Two-sided bounds on the π detachment energies of the resorufin anion

The resorufin anion, C₁₂H₆NO₃⁻, has the SMILES O=c1ccc2nc3ccc([O-])cc3oc-2c1, whose order numbers its heavy atoms. It is held planar, with these (y, z) in Å and their images under y → −y: O1 (−4.74, −1.34), C2 (−3.65, −0.73), C3 (−3.59, 0.74), C4 (−2.41, 1.42), C5 (−1.15, 0.74), N6 (0, 1.43), C12 (2.36, −1.41), C13 (1.19, −0.70), O14 (0, −1.39). Hydrogens lie on the outer bisectors, with C–H = 1.09 Å. Ĥ is the Coulomb Hamiltonian of 18 π electrons (92 more are frozen) in 11 orbitals: π₁² π₂² π₃² π₄² π₅² π₆² π₇² π₈² π₉² of Hartree–Fock (RHF) in 6-31G, and the lowest 2 of the 7 virtual π combinations closest to the STO-3G space. Its rounded integrals define a finite-basis problem, not the continuum one. Energies are in eV, with totals counted from E(RHF) = −736.647 Eh. The Fock levels are π₁ −14.79 (52% on O14), π₂ −11.67 (23% on O14), π₃ −11.63 (14% each on C10 and C2), π₄ −10.75 (18% each on O1 and O11), π₅ −9.13 (18% each on O1 and O11), π₆ −7.12, π₇ −6.72 (19% each on C3 and C9), π₈ −5.67 (25% each on C12 and C16), π₉ −3.38 (19% each on C5 and C7), π₁₀ 5.18 (27% on N6) and π₁₁ 8.89 (19% each on C13 and C15). Percentages are uncertified weights of orbitals on atoms and, below, of vectors in excitations i → a of the RHF determinant (only the largest are listed).

ψ is the lowest of 620 ¹A₁ states (in C₂v). Bound the vertical detachment energies I₁ ≤ I₂ ≤ …, counted within each symmetry, to ²A₂ and ²B₁ states of C₁₂H₆NO₃ in the same orbitals, with trial spaces of up to n + 1 holes and n particles (1h, 2h1p, …) and sharp floors under higher levels. Bounds are rounded outwards. Widths are taken from the printed bounds; other table entries, intermediate steps and diagnostics use unrounded values.

As exceptions, the intervals for I + ε and comparisons between bounds come from the printed numbers. In the tables, the Ritz value θ₁ is an upper bound, and so is rounded up.

A converged Temple bound fixes ψ's energy at −0.7532. Counted from there, Ritz values θ_j are upper bounds on I_j. Let W be the Gram matrix of their residuals, with W₁₁ = σ₁². Let β_m be level m + 1, rounded down after an untimed diagonalization and proved by a Cholesky factorization, so that I_(m+1) ≥ β_m. If θ_m < β_m, the eigenvalues of the m×m matrix θ_j δ_jk − W_jk/√((β_m − θ_j)(β_m − θ_k)) are lower bounds on I₁ to I_m (Lehmann; Temple for m = 1).

²A₂ has 2715 states, beginning with 90% π₉ hole, 79% π₆ hole, 63% π₅ hole and 64% π₈ π₉ → π₁₀, and β₁ = 6.15, β₂ = 7.42 and β₃ = 8.92. The bare π₉ hole has θ = 3.376 + 0.753, and 42% of its variance is from 2h1p terms; its largest part is 7.7% π₇ π₉ → π₁₀. At 3h2p, θ₁ = 2.764, θ₂ = 6.218, W₁₁ = 1.449, W₂₂ = 2.053 and |W₁₂| = 0.03469. Temple gives I₁ ≥ 2.764 − 1.449/(6.15 − 2.764) ≈ 2.33. For m = 2 the diagonal is 2.764 − 1.449/4.656 = 2.45 and 6.218 − 2.053/1.202 = 4.51, and the coupling 0.03469/√(4.656×1.202) = 0.0147, so I₁ ≥ 2.45 and I₂ ≥ 4.51.
space | size | ms | θ₁ | σ₁ | I₁ ≥ (m = 1) | I₁ ≥ (m = 2) | I₁ ≥ (m = 3) | I₂ without β₁ | I₃ without β₂
1h | 4 | 18 | 4.13 | 5.01 | −8.27 | – | – | ≤ 7.88 | ≤ 9.88
2h1p | 85 | 18 | 3.43 | 4.14 | −2.88 | −27.05 | −13.18 | [−0.88, 6.93] | [0.31, 8.18]
3h2p | 605 | 53 | 2.77 | 1.20 | 2.33 | 2.45 | 2.51 | [4.94, 6.22] | [5.58, 7.55]
4h3p | 1775 | 720 | 2.732 | 0.555 | 2.641 | 2.665 | 2.681 | [6.03, 6.16] | [7.22, 7.44]
At 4h3p, m = 3 is 1.8 times as tight as Temple.

²B₁ has 2730 states, beginning with 72% π₈ hole, 64% π₇ hole, 56% π₉² → π₁₀ and 68% π₄ hole, and β₁ = 5.55, β₂ = 7.68 and β₃ = 9.13. The bare π₈ hole has θ = 5.672 + 0.753, and 38% of its variance is from 2h1p terms; its largest part is 5.5% π₆ π₉ → π₁₀. At 3h2p, Temple gives I₁ ≥ 4.765 − 1.513²/(5.55 − 4.765) ≈ 1.84.
space | size | ms | θ₁ | σ₁ | I₁ ≥ (m = 1) | I₁ ≥ (m = 2) | I₁ ≥ (m = 3) | I₂ without β₁
1h | 5 | 14 | 6.43 | 5.02 | – | −115 | – | [−13.67, 7.48]
2h1p | 86 | 15 | 5.45 | 4.10 | −154 | −5.67 | −15.42 | [0.42, 6.30]
3h2p | 610 | 38 | 4.77 | 1.51 | 1.84 | 3.86 | 3.33 | [4.67, 5.63]
4h3p | 1780 | 500 | 4.701 | 0.567 | 4.322 | 4.592 | 4.628 | [5.471, 5.566]
At 4h3p, m = 3 is 5.2 times as tight as Temple.

The best bounds, including those from β, compare with Koopmans' theorem (ε is the Fock level, as rounded) as follows, for the distinct tabulated levels enclosed to within 2 eV:
state | largest part | I | width/I | Koopmans' −ε | I + ε
1 ²A₂ | 90% π₉ hole | [2.681, 2.732] | 1.9% | 3.38 | [−0.699, −0.648]
1 ²B₁ | 72% π₈ hole | [4.628, 4.701] | 1.6% | 5.67 | [−1.042, −0.969]
2 ²B₁ | 64% π₇ hole | [5.55, 5.566] | 0.29% | 6.72 | [−1.170, −1.154]
2 ²A₂ | 79% π₆ hole | [6.15, 6.16] | 0.16% | 7.12 | [−0.97, −0.96]
3 ²A₂ | 63% π₅ hole | [7.42, 7.44] | 0.27% | 9.13 | [−1.71, −1.69]